Random isotopes in a harmonic zincblende lattice: the zero-point energy

Atoms of mass 1 (A) and 3 (B) on an infinite zincblende lattice of A and B atoms move in three dimensions. A spring along the unit vector d costs ½K(d·(x_i − x_j))², with K = 2 to first neighbours (2 springs per atom) and K = 1 to second neighbours (6 springs per atom). Independently, with probability 1/2, each A atom has its mass multiplied by 4.
Bound the quantum ground-state energy per atom, e, with ħ = 1.

Bounds and ranges, including those in percent, are rounded outwards (lower ends down, upper ends up). Gaps and other percentages come from the printed bounds.

Let ξ = 1 or 1/4 be the factor on an A atom's inverse mass, so that ξ_k = ⟨ξᵏ⟩ = 5/8, 17/32, 65/128, 257/512. With D the force-constant matrix in mass-weighted coordinates, e = ½ tr √D per atom. This is 2.95375 to 2.95495 if every ξ = 1, and 2.01452 to 2.01491 if every ξ = 1/4. It is jointly concave in the ξ's and, as a trace norm, jointly convex in their square roots. By Jensen's inequality, the uniform crystal with ξ = 5/8 gives e ≤ 2.5596, and that with ξ = 9/16 = ⟨√ξ⟩² gives e ≥ 2.4826. With Φ the force constants, D has the spectrum of D′ = √Φ M⁻¹ √Φ, which is linear in the ξ's. Raising one ξ lowers D′^(−1/2), and with it the slope of e in any other, so e is also concave in the probability. Two pure domains thus give e ≥ 1/2 × 2.95375 + 1/2 × 2.01452 ≥ 2.4841.

At most μ₀ = 3 modes per atom can have ω > 0. The moments μ_k = tr Dᵏ per atom are sums over closed walks on the atoms. Staying has the matrix weight Σ K ddᵀ/m, and stepping along a spring −K ddᵀ/m. Using one A atom j times brings a factor ξ_j:
μ₁ = 10/3 + 10ξ₁ = 115/12
μ₂ = 218/27 + (16/3)ξ₁ + (200/3)ξ₂ + 6ξ₁² = 42481/864
μ₃ = 5107/243 + 16ξ₁ + (160/3)ξ₂ − (16/3)ξ₁² + (4000/9)ξ₃ + 120ξ₁ξ₂ + 3ξ₁³ ≈ 323.5371
μ₄ = 253231/4374 + (11200/243)ξ₁ + (4096/27)ξ₂ − (320/81)ξ₁² + (12800/27)ξ₃ − (1408/27)ξ₁ξ₂ − (64/9)ξ₁³ + (80000/27)ξ₄ + (3200/3)ξ₁ξ₃ + (1618/3)ξ₂² + 116ξ₁²ξ₂ + (9/2)ξ₁⁴ ≈ 2390.224

Now 2e sums ω over the modes, and μ_k sums ω²ᵏ. By Hölder's inequality, e ≤ ½√(μ₀μ₁) ≤ 2.6810 and e ≥ ½√(μ₁³/μ₂) ≥ 2.1154. Polynomials that are nonnegative for ω ≥ 0 and have no odd power beyond ω, summed over the modes, do better:
(ω − 1.5)²(ω − 2.5)²(ω² + 8ω + 19.75) = ω⁶ − 20.75ω⁴ + 238.1875ω² − 480ω + 277.734375 ≥ 0, so 960e ≤ 277.734375μ₀ + 238.1875μ₁ − 20.75μ₂ + μ₃, or e ≤ 2.5200.
ω(ω − 1.5)²(ω − 3)²(44ω³ + 396ω² + 1251ω + 1458) = 44ω⁸ − 1026ω⁶ + 8322.75ω⁴ − 33716.25ω² + 29524.5ω ≥ 0, so 59049e ≥ 33716.25μ₁ − 8322.75μ₂ + 1026μ₃ − 44μ₄, or e ≥ 2.3824.

Such polynomials with n double roots need the moments up to μ_2n, and the best roots are Gauss nodes. The moments are exact, from an expansion in the fluctuations of ξ with the listed number of terms.
n | μ_2n/μ_(2n−1) | terms | e ≥ | e ≤ | gap/upper bound | seconds from n − 1 to n
2 | 7.39 | 7730 | 2.401 | 2.514 | 4.5% | 0.03
3 | 8.08 | 94610 | 2.449 | 2.496 | 1.9% | 0.3
4 | 8.42 | 1122550 | 2.4715 | 2.4890 | 0.70% | 5
The moments haven't caught up with the lower bound from uniform crystals, and 2.4841 ≤ e ≤ 2.4890.

The random mixture lies at most 0.20% above two pure domains. At other probabilities, with n = 3 or the domains for the lower bound:
probability | μ₁ | μ₂ | e ≥ | e ≤ | excess over domains
0.1 | 151/12 | 78.558 | 2.8598 (domains) | 2.8688 | at most 0.32%
0.25 | 275/24 | 67.410 | 2.7189 (domains) | 2.7292 | at most 0.38%
0.75 | 185/24 | 31.348 | 2.2493 (domains) | 2.2583 | at most 0.40%
0.9 | 79/12 | 20.858 | 2.1084 (domains) | 2.1149 | at most 0.31%